Error bounds on the dipole moment μ_z of 1,3,4-thiadiazole

1,3,4-Thiadiazole, C₂H₂N₂S, is the planar ring S–CH–N–N–CH, numbered 1 to 5 in that order. The ring atoms lie on a circle in the yz plane, with z pointing from its centre to S1 and numbers increasing from +z towards +y, and outside bonds are radial. Its bonds, and their symmetric copies, are S1–C2 = 1.73, C2–N3 = 1.31, N3–N4 = 1.34 and C–H = 1.09 Å. Ĥ is the Coulomb Hamiltonian of 6 π electrons (38 more are frozen) in 5 orbitals: π₁² π₂² π₃² of Hartree–Fock (RHF) in cc-pVDZ, and the 2 virtual π combinations closest to the STO-3G space. Its rounded integrals define a finite-basis problem, not the continuum one. Energies are in mEh, with totals counted from E(RHF) = −583.271 Eh. The Fock levels are π₁ −598 (25% each on N3 and N4), π₂ −404 (68% on S1), π₃ −392 (33% each on C2 and C5), π₄ 179 (33% each on C2 and C5) and π₅ 290 (33% each on N3 and N4). Percentages are uncertified weights of orbitals on atoms and, below, of vectors in excitations i → a of the RHF determinant (only the largest are listed).

ψ is the lowest of 28 ¹A₁ states (in C₂v), and A is the dipole moment μ_z, Σqz over all charges q, about the centre of nuclear charge (in D). Operators are projected on these states. Atomic orbitals are the valence STO-3G functions, projected on the active orbitals and Löwdin-orthogonalized. Enclose ⟨A⟩ in ψ from the means E, a and standard deviations σ, Δ of Ĥ, A in trial states φ: the normalized Møller–Plesset wavefunctions through a given order. A sharp floor under the second level may be used. Bounds are rounded outwards. Widths are taken from the printed bounds; other table entries, intermediate steps and diagnostics use unrounded values.

As an exception, ratios quoted in the text come from the printed numbers. Bounds on sin θ and the margin after ± are rounded up, and the worst-case cos θ down.

The one-electron matrix of A has the rounded eigenvalues −5.28, 0.23, 0.26, 5.79, 5.83, and the frozen electrons add −1.95. Filling the unrounded ones from either end with 3 pairs gives A₋ = −11.6 ≤ A ≤ A₊ = 21.9. Shell by shell, RHF gives −1.951 (frozen electrons) + 2×2.226 (π₁) − 2×1.886 (π₂) + 2×2.150 (π₃) ≈ 3.03. The determinant's Δ² = 2×3.03² (π₂ → π₄) + 2×2.64² (π₃ → π₅) + 2×0.828² (π₁ → π₄) ≈ 5.80², and its σ² = 211² is 25% π₁ π₃ → π₄ π₅, 16% π₃² → π₅² and 15% π₃² → π₄². The second ¹A₁ level (55% π₂ → π₄), rounded down, is β = 251. A verified Cholesky factorization of Ĥ − β plus a rank-one term proves that only ψ lies below it (this step needs the whole matrix, and is not timed below).

Write ψ = φ cos θ + χ sin θ, with χ ⊥ φ. Any admixture of levels above β adds to the spread of φ's energy, so (Temple, Eckart) tan θ ≤ σ/(β − E), which for order 1 is 90.17/(251 + 44.3): at worst, sin θ = 0.2921 and cos θ = 0.9563. If B ⪰ 0 has mean b in φ, Cauchy–Schwarz gives ⟨B⟩ ≥ ⟨ψ|B|φ⟩²/b ≥ (b cos θ − Δ sin θ)²/b for a positive bracket (Weinhold). Here a = 3.02 and Δ = 5.154. For B = A + 11.6 the bracket is 14.62×0.9563 − 5.154×0.2921 = 12.48, so ⟨A⟩ ≥ −11.6 + 12.48²/14.62 ≈ −1.0. For B = 21.9 − A the bracket is 18.88×0.9563 − 5.154×0.2921 = 16.55, so ⟨A⟩ ≤ 21.9 − 16.55²/18.88 ≈ 7.4. Without Δ, the bound a ± (A₊ − A₋) sin θ = 3.02 ± 9.79 is 2.3 times as wide.

The same steps for each trial state, with the milliseconds taken to find it, give:
φ | dimension | ms | E | σ | a | Δ | sin θ ≤ | lower | upper
RHF | 1 | <0.1 | 0.0 | 211 | 3.03 | 5.80 | 0.645 | −7.8 | 15.9
order 1 | 16 | 0.1 | −44.3 | 90.2 | 3.02 | 5.15 | 0.293 | −1.0 | 7.4
order 2 | 28 | 0.2 | −52.5 | 43.7 | 2.96 | 4.98 | 0.143 | 1.2 | 4.8
order 3 | 28 | 0.3 | −54.4 | 22.1 | 2.89 | 4.91 | 0.0723 | 2.1 | 3.7
order 4 | 28 | 0.3 | −54.8 | 11.4 | 2.83 | 4.88 | 0.0372 | 2.45 | 3.23
order 6 | 28 | 0.4 | −55.0 | 2.97 | 2.77 | 4.86 | 0.00972 | 2.67 | 2.88
order 8 | 28 | 0.5 | −55.0 | 0.718 | 2.755 | 4.85 | 0.00235 | 2.731 | 2.778

The RHF value, 3.0302, is first excluded by order 6, and order 8 proves that correlation in this space lowers ⟨A⟩ by 0.252 to 0.300 D. ⟨A⟩ is positive, as order 2 is the first to prove. The width at order 8 is 17% of 0.280, the distance from RHF's 3.030 to the uncertified true 2.750.

Diagonalization (uncertified) gives E₀ = −54.98 and ⟨A⟩ = 2.7495, and locates the slack. For some of the trial states, the table compares the bound on sin θ that an exact E₀ would allow with the true value, and then shows what the error χ is made of and how much it changes ⟨A⟩:
φ | E − E₀ | Eckart's √((E − E₀)/(β − E₀)) | true sin θ | χ | unsigned cosine of χ and (A − a)φ | linear term, sin 2θ ⟨χ, Aφ⟩ | ⟨A⟩ − a
order 1 | 11 | 0.19 | 0.12 | 87% doubles | 0.19 | −0.24 | −0.27
order 2 | 2.5 | 0.091 | 0.061 | 76% doubles | 0.33 | −0.20 | −0.21
order 3 | 0.62 | 0.046 | 0.031 | 66% doubles | 0.45 | −0.14 | −0.14
order 4 | 0.16 | 0.023 | 0.016 | 57% doubles | 0.54 | −0.085 | −0.085
order 6 | 0.011 | 0.0059 | 0.0042 | 48% doubles | 0.62 | −0.025 | −0.025

At order 2, the bound on sin θ is 2.3 times the truth: it allows for an error only 306 above E₀, while the root-mean-square excitation is 715.

With order 8's sin θ ≤ 0.00235, other observables are bounded too:
observable | range | RHF | a | Δ | lower | upper
spatial extent, Σr² over the 6 active electrons, about the centre of nuclear charge (in a₀²) | [52.04, 56.27] | 55.3345 | 55.2429 | 0.444 | 55.2407 | 55.2450
double occupancy of C5, n↑n↓ in its atomic π orbital, averaged over its C₂v images | [0, 1] | 0.2559 | 0.1861 | 0.271 | 0.1848 | 0.1874